Which solvable potential comes closest to a Cornell potential with a softened coupling for bottomonium?

In the continuum in three dimensions, H = −0.2∇² + V(r), in GeV and GeV⁻¹, for two quarks of mass 5, with V(r) = −0.6(1 − e^(−r))/r + 0.16r. With n radial nodes, bound the levels (n = 0, ℓ = 3), (n = 2, ℓ = 1), (n = 3, ℓ = 0) and (n = 0, ℓ = 6) by pointwise comparison with solvable potentials. Errors, in brackets, are relative to the kinetic energy.

Bounds are rounded outwards (lower ones down, upper ones up). Errors and the gap come from the printed numbers.

Let U be V plus the centrifugal term. If U − W ≥ c everywhere, min–max puts each level above c plus W's level, and U − W ≤ c puts it below. Each c is proved in interval arithmetic, for rounded parameters. Only some of the forms tried are listed. On each side the last is the best, leaving aside any that barely improves on a simpler one. Errors are measured from the middle of the node count's interval.

For n = 0, ℓ = 3, U = −0.6(1 − e^(−r))/r + 0.16r + 2.4/r², and a validated node count gives 0.69549 < E < 0.69550, with a kinetic energy near 0.343.
- The Coulomb form, W = 0.2[s(s − 1)/r² − b/r], has the level 0.2[−b²/(2n + 2s)²]. With s = 4 and b = 10.3: W = 2.4/r² − 2.06/r and U − W ≥ 0.9756, tightest at r ≈ 3.1. Adding 0.2[−(10.3/8)²] ≈ −0.3315 gives E ≥ 0.644 (15%).
- The Pöschl–Teller form, W = 0.2[α²s(s − 1)/sinh²(αr) − α²b(b + 1) sech²(αr)], has the level 0.2[−α²(b − s − 2n)²] if b > s + 2n. With α = 0.19, s = 3.68 and b = 12.7: W = 0.071206528/sinh²(0.19r) − 1.2562078 sech²(0.19r) and U − W ≥ 1.28059, tightest at r ≈ 2.2 and 4.1. Adding 0.2[−(0.19·9.02)²] ≈ −0.58742 gives E ≥ 0.6931 (0.70%).
- From below, the search found no gain from moving s away from 4 in the Coulomb form.
- The oscillator form, W = 0.2[s(s − 1)/r² + b²r²], has the level 0.2[b(4n + 2s + 1)]. With s = 4 and b = 0.385: W = 2.4/r² + 0.029645r² and U − W ≤ 0.0308, tightest at r ≈ 3.4. Adding 0.2[0.385·9] ≈ 0.6930 gives E ≤ 0.724 (8.3%).
- The trigonometric Rosen–Morse form, W = 0.2[s(s − 1)α²/sin²(αr) − bα cot(αr)], has the level 0.2[−b²/(2n + 2s)² + α²(n + s)²] inside a wall at π/α. With α = 0.29, s = 4.97 and b = 10.9: W = 0.331873738/sin²(0.29r) − 0.6322 cot(0.29r) and U − W ≤ 0.52332, tightest at r ≈ 4.1. Adding 0.2[1.4413² − (10.9/9.94)²] ≈ 0.17497 gives E ≤ 0.6983 (0.82%).
- From above, the search found no gain from moving s away from 4 in the oscillator form.
The gap is 1.5%. This is how far the two best curves lie from U:
r | 1.7 | 2.4 | 3.3 | 4.2 | 5.3
probability inside r | 2% | 14% | 51% | 84% | 98%
Pöschl–Teller, below | 0.00788 | 0.00045 | 0.00143 | 0.00008 | 0.01156
trigonometric Rosen–Morse, above | 0.01427 | 0.00060 | 0.00124 | 0.00007 | 0.01340

For n = 2, ℓ = 1, U = −0.6(1 − e^(−r))/r + 0.16r + 0.4/r², and a validated node count gives 0.9033 < E < 0.9034, with a kinetic energy near 0.400.
- Coulomb, with s = 2 and b = 10.2: W = 0.4/r² − 2.04/r and U − W ≥ 0.9692, tightest at r ≈ 3.1. Adding 0.2[−(10.2/8)²] ≈ −0.3251 gives E ≥ 0.644 (65%).
- Pöschl–Teller, with α = 0.19, s = 1.74 and b = 13.9: W = 0.009296472/sinh²(0.19r) − 1.4953342 sech²(0.19r) and U − W ≥ 1.3642, tightest at r ≈ 1.1 and 5.4. Adding 0.2[−(0.19·8.16)²] ≈ −0.4807 gives E ≥ 0.883 (5.1%).
- Oscillator, with s = 2 and b = 0.325: W = 0.4/r² + 0.021125r² and U − W ≤ 0.1605, tightest at r ≈ 4.5. Adding 0.2[0.325·13] ≈ 0.8450 gives E ≤ 1.006 (26%).
- Trigonometric Rosen–Morse, with α = 0.31, s = 3.03 and b = 8.6: W = 0.118220298/sin²(0.31r) − 0.5332 cot(0.31r) and U − W ≤ 0.5924, tightest at r ≈ 1.2 and 5.4. Adding 0.2[1.5593² − (8.6/10.06)²] ≈ 0.3401 gives E ≤ 0.933 (7.4%).

For n = 3, ℓ = 0, U = −0.6(1 − e^(−r))/r + 0.16r, and a validated node count gives 1.0095 < E < 1.0096, with a kinetic energy near 0.430.
- Pöschl–Teller, with α = 0.21, s = 0.87 and b = 13.1: W = −0.000997542/sinh²(0.21r) − 1.6291422 sech²(0.21r) and U − W ≥ 1.3068, tightest at r ≈ 0.53 and 5.6. Adding 0.2[−(0.21·6.23)²] ≈ −0.3423 gives E ≥ 0.964 (11%).
- Oscillator, with s = 1 and b = 0.306: W = 0.0187272r² and U − W ≤ 0.2129, tightest at r ≈ 4.9. Adding 0.2[0.306·15] ≈ 0.9180 gives E ≤ 1.131 (28%).
- Trigonometric Rosen–Morse, with α = 0.32, s = 2.17 and b = 7.08: W = 0.051996672/sin²(0.32r) − 0.45312 cot(0.32r) and U − W ≤ 0.6364, tightest at r ≈ 0.83 and 6.0. Adding 0.2[1.6544² − (7.08/10.34)²] ≈ 0.45364 gives E ≤ 1.091 (19%).

For n = 0, ℓ = 6, U = −0.6(1 − e^(−r))/r + 0.16r + 8.4/r², and a validated node count gives 1.11033 < E < 1.11034, with a kinetic energy near 0.452.
- Coulomb, with s = 7 and b = 20.9: W = 8.4/r² − 4.18/r and U − W ≥ 1.5147, tightest at r ≈ 4.7. Adding 0.2[−(20.9/14)²] ≈ −0.44572 gives E ≥ 1.068 (9.4%).
- Pöschl–Teller, with α = 0.11, s = 6.37 and b = 27.6: W = 0.082780698/sinh²(0.11r) − 1.9102512 sech²(0.11r) and U − W ≥ 2.20005, tightest at r ≈ 3.9 and 6.2. Adding 0.2[−(0.11·21.23)²] ≈ −1.09073 gives E ≥ 1.1093 (0.23%).
- Oscillator, with s = 7 and b = 0.301: W = 8.4/r² + 0.0181202r² and U − W ≤ 0.2279, tightest at r ≈ 5.0. Adding 0.2[0.301·15] ≈ 0.9030 gives E ≤ 1.131 (4.6%).
- Trigonometric Rosen–Morse, with α = 0.2, s = 8.59 and b = 21: W = 0.5215848/sin²(0.2r) − 0.84 cot(0.2r) and U − W ≤ 0.82021, tightest at r ≈ 3.7. Adding 0.2[1.718² − (21/17.18)²] ≈ 0.29148 gives E ≤ 1.1117 (0.30%).

By these comparisons, the step from (n = 0, ℓ = 3) up to (n = 2, ℓ = 1) is between 0.184 and 0.240, which proves their order.